Entropy of a four-state model with exclusions up to second neighbours on the square lattice

Each site of the infinite square lattice is in one of the states a, b, c, d. Nearest neighbours may not form the pairs ad, bc or cd, and diagonal neighbours may not form the pairs bb or bd, in either order. All allowed configurations have weight 1. Bound κ = lim Z^(1/N), where Z sums these weights on a rectangle of N sites with free boundaries. The entropy per site is ln κ.

Bounds are rounded outwards (lower ones down, upper ones up), and the gaps between them come from the printed numbers.

Let λₙ and μₙ be the growth factors of Z per row on an open strip and on a cylinder, with rows of n sites. Building Z column by column instead uses a matrix S that is symmetric, because the weights are mirror symmetric. Rayleigh's principle for S, with half of a strip as trial vector, gives κ^(n−m) ≥ λₙ/λₘ for odd m < n, and tr Sⁿ gives κⁿ ≤ μₙ for even n (Calkin–Wilf).

Each growth factor is the top eigenvalue of a transfer matrix T. Rows equivalent under spatial symmetry form one class. Entry (i, j) sums the weights of all rows of class j that can follow one of class i. Rows that are forbidden, or that nothing can follow, are left out.

Strip of 1, on a, b, c, d: T = [1 1 1 0; 1 1 0 1; 1 0 1 0; 0 1 0 1] has the characteristic factor x² − 3x + 1, so λ₁ = (3 + √5)/2 ≈ 2.6180.
Strip of 2, on aa, ab, ac, bb, cc, dd: T = [1 2 2 1 1 0; 1 1 1 0 0 0; 1 1 2 0 1 0; 1 0 0 0 0 0; 1 0 2 0 1 0; 0 0 0 0 0 1] has the characteristic factor x⁵ − 5x⁴ + 8x² − 2x − 1, so λ₂ ≈ 4.6524. Closing it changes nothing, so μ₂ = λ₂.
Strip of 3, on aaa, aab, aac, aba, abb, aca, acc, bab, bac, bbb, cac, ccc, ddd: T = [1 2 2 1 2 1 2 1 2 1 1 1 0; 1 2 1 0 0 1 1 1 1 0 0 0 0; 1 1 2 1 1 1 2 0 1 0 1 1 0; 1 0 2 1 0 0 0 0 0 0 1 0 0; 1 0 1 0 0 0 0 0 0 0 0 0 0; 1 2 2 0 0 1 2 1 2 0 1 1 0; 1 1 2 0 0 1 2 0 1 0 1 1 0; 1 2 0 0 0 1 0 1 0 0 0 0 0; 1 1 1 0 0 1 1 0 1 0 0 0 0; 1 0 0 0 0 0 0 0 0 0 0 0 0; 1 0 2 1 0 1 2 0 0 0 1 1 0; 1 0 2 0 0 1 2 0 0 0 1 1 0; 0 0 0 0 0 0 0 0 0 0 0 0 1], so λ₃ ≈ 9.7403.
Cylinder of 3, on aaa, aab, aac, abb, acc, bbb, ccc, ddd: T = [1 3 3 3 3 1 1 0; 1 1 2 0 1 0 0 0; 1 2 3 1 3 0 1 0; 1 0 1 0 0 0 0 0; 1 1 3 0 3 0 1 0; 1 0 0 0 0 0 0 0; 1 0 3 0 3 0 1 0; 0 0 0 0 0 0 0 1] has the characteristic factor x⁷ − 9x⁶ − 5x⁵ + 48x⁴ − 14x³ − 21x² + 3x + 1, so μ₃ ≈ 8.9843.
Cylinder of 4, on aaaa, aaab, aaac, aabb, aacc, abab, abac, abbb, acac, accc, bbbb, cccc, dddd: T = [1 4 4 4 4 2 4 4 2 4 1 1 0; 1 2 3 0 2 1 1 0 1 1 0 0 0; 1 3 4 2 4 1 3 1 2 4 0 1 0; 1 0 2 0 1 0 0 0 0 0 0 0 0; 1 2 4 1 4 0 2 0 2 4 0 1 0; 1 2 2 0 0 1 0 0 1 0 0 0 0; 1 1 3 0 2 0 1 0 1 1 0 0 0; 1 0 1 0 0 0 0 0 0 0 0 0 0; 1 2 4 0 4 1 2 0 2 4 0 1 0; 1 1 4 0 4 0 1 0 2 4 0 1 0; 1 0 0 0 0 0 0 0 0 0 0 0 0; 1 0 4 0 4 0 0 0 2 4 0 1 0; 0 0 0 0 0 0 0 0 0 0 0 0 1], so μ₄ ≈ 18.571.

Each eigenvalue lies between a Rayleigh quotient and the largest ratio (Tv)ᵢ/vᵢ of a positive vector (Collatz–Wielandt), and what follows uses those enclosures unrounded, or the exact values. The table takes the best m, and gives the least gap so far in ln κ over the entropy, Δ ≈ 0.729 per site. The time at n = 5 includes finding μ₅.
n | m | κ ≥ | κ ≤ | gap/Δ | time
2 | 1 | 1.7770 | 2.1570 | 27% | <0.01 s
3 | 1 | 1.9288 | – | 15% | <0.01 s
4 | 3 | 2.0665 | 2.0760 | 0.63% | 0.01 s
5 | 3 | 2.0708 | – | 0.34% | 0.01 s
6 | 5 | 2.07363 | 2.07408 | 0.030% | 0.05 s
7 | 5 | 2.07385 | – | 0.015% | 0.04 s
8 | 7 | 2.073986 | 2.074008 | 0.0015% | 1 s
9 | 7 | 2.073997 | – | 0.00073% | 1 s

Parity matters here: λ₃/λ₂ = 2.094 exceeds κ. The trial vector may also weight the states a, b, c, d along each side of the strip: (2, 1, 2, 0) lifts √(λ₃/λ₁) from 1.9288 to 2.0724, and (2, 1, 2, 1) lifts √(λ₅/λ₃) from 2.070816 to 2.073938.

Altogether 2.073997 ≤ κ ≤ 2.074008, so 0.7294776 ≤ ln κ ≤ 0.7294830. With activities exp(∓0.005) for state a, μ₈ gives κ ≤ 2.068313 and κ ≤ 2.079732. By convexity, with κ ≥ 2.073997, its share ρ of the sites obeys 0.5488 ≤ ρ ≤ 0.5523.